Inner projections for two charged anyons with statistics parameter 1/5 in a trap

Two anyons in a plane gain the phase exp(iπα), α = 1/5, on exchange, and their wavefunction vanishes at contact. They have H = ½(p₁² + p₂² + r₁² + r₂²) + V in oscillator units, with V = 0.8/r at distance r. E is the second level with relative angular momentum α and an unexcited centre of mass.

Bounds are rounded outwards (lower ones down, upper ones up). Gaps come from the printed numbers.

Write the state as f(r) times the free r^(1/5) exp(−r²/4). On f, H = 11/5 + K + V, and means ⟨…⟩ have the weight r^(7/5) exp(−r²/2). Here Krᵏ = k rᵏ − k(k + 2/5) rᵏ⁻², so Kr = −(7/5)/r + r and Kr² = −24/5 + 2r². Its levels are 0, 2, 4, 6, … ⟨Krᵏ⟩ = 0 and ⟨r⟩ = μ = √2 Γ(17/10)/Γ(6/5) ≈ 1.399535 give ⟨r⁻¹⟩ = (5/7)μ, ⟨r²⟩ = 12/5, ⟨r³⟩ = (17/5)μ, ⟨r⁴⟩ = 264/25 and ⟨r⁵⟩ = (459/25)μ.

Schwarz's inequality gives V ≥ |g⟩⟨g|/⟨g²/V⟩ for any g. Choosing g = (K − ε)f makes this weaker repulsion solvable: it lifts as many of K's levels above ε as the quadratic form G = ⟨fg⟩ + ⟨g²/V⟩ has negative directions. Try f = 1 − (5/12)r², with Kf = 2 − (5/6)r² and 1/V = r/0.8:
⟨f²⟩ = ⟨1 − (5/6)r² + (25/144)r⁴⟩ = 1 − 2 + 11/6 = 5/6
⟨rf²⟩ = ⟨r − (5/6)r³ + (25/144)r⁵⟩ = μ − (17/6)μ + (51/16)μ = (65/48)μ.
So G ≈ 2.3690(ε − 2)² − 0.83333(ε − 2), negative from 2.000 to 2.352. Hence E − 11/5 ≥ 2.351.

At ε = 2.552, one of two levels must be lifted:
f = 1 + 0.85r − 0.83r²
g = −1.19/r + 1.432 − 1.3192r + 0.45816r²
⟨fg⟩ ≈ ⟨−1.19/r + 0.4205 + 0.8857r − 1.85172r² + 1.484372r³ − 0.3802728r⁴⟩ ≈ −0.926082
⟨g²/V⟩ ≈ ⟨1.770125/r − 4.2602 + 6.4879r − 6.085762r² + 3.8155736r³ − 1.5110117r⁴ + 0.26238823r⁵⟩ ≈ 0.925551.
G ≈ −0.000531 < 0, so E − 11/5 ≥ 2.552. Bazley's projection on 2, 3, 4, 8 and 16 of K's eigenfunctions gives 2.422, 2.493, 2.520, 2.557 and 2.575.

Building f from the first n of 1, r, r², …, with Rayleigh–Ritz in the same, encloses E − 11/5. Gaps are relative to V's shift of this level, about 0.599.
n | lower | upper | gap | time
3 | 2.552 | 2.608 | 9.3% | 10 ms
4 | 2.59827 | 2.59866 | 0.065% | 10 ms
6 | 2.59862631 | 2.59862680 | 8.2×10⁻⁵% | 20 ms
8 | 2.5986267696 | 2.5986267714 | 3.0×10⁻⁷% | 30 ms
So 4.7986267696 ≤ E ≤ 4.7986267714.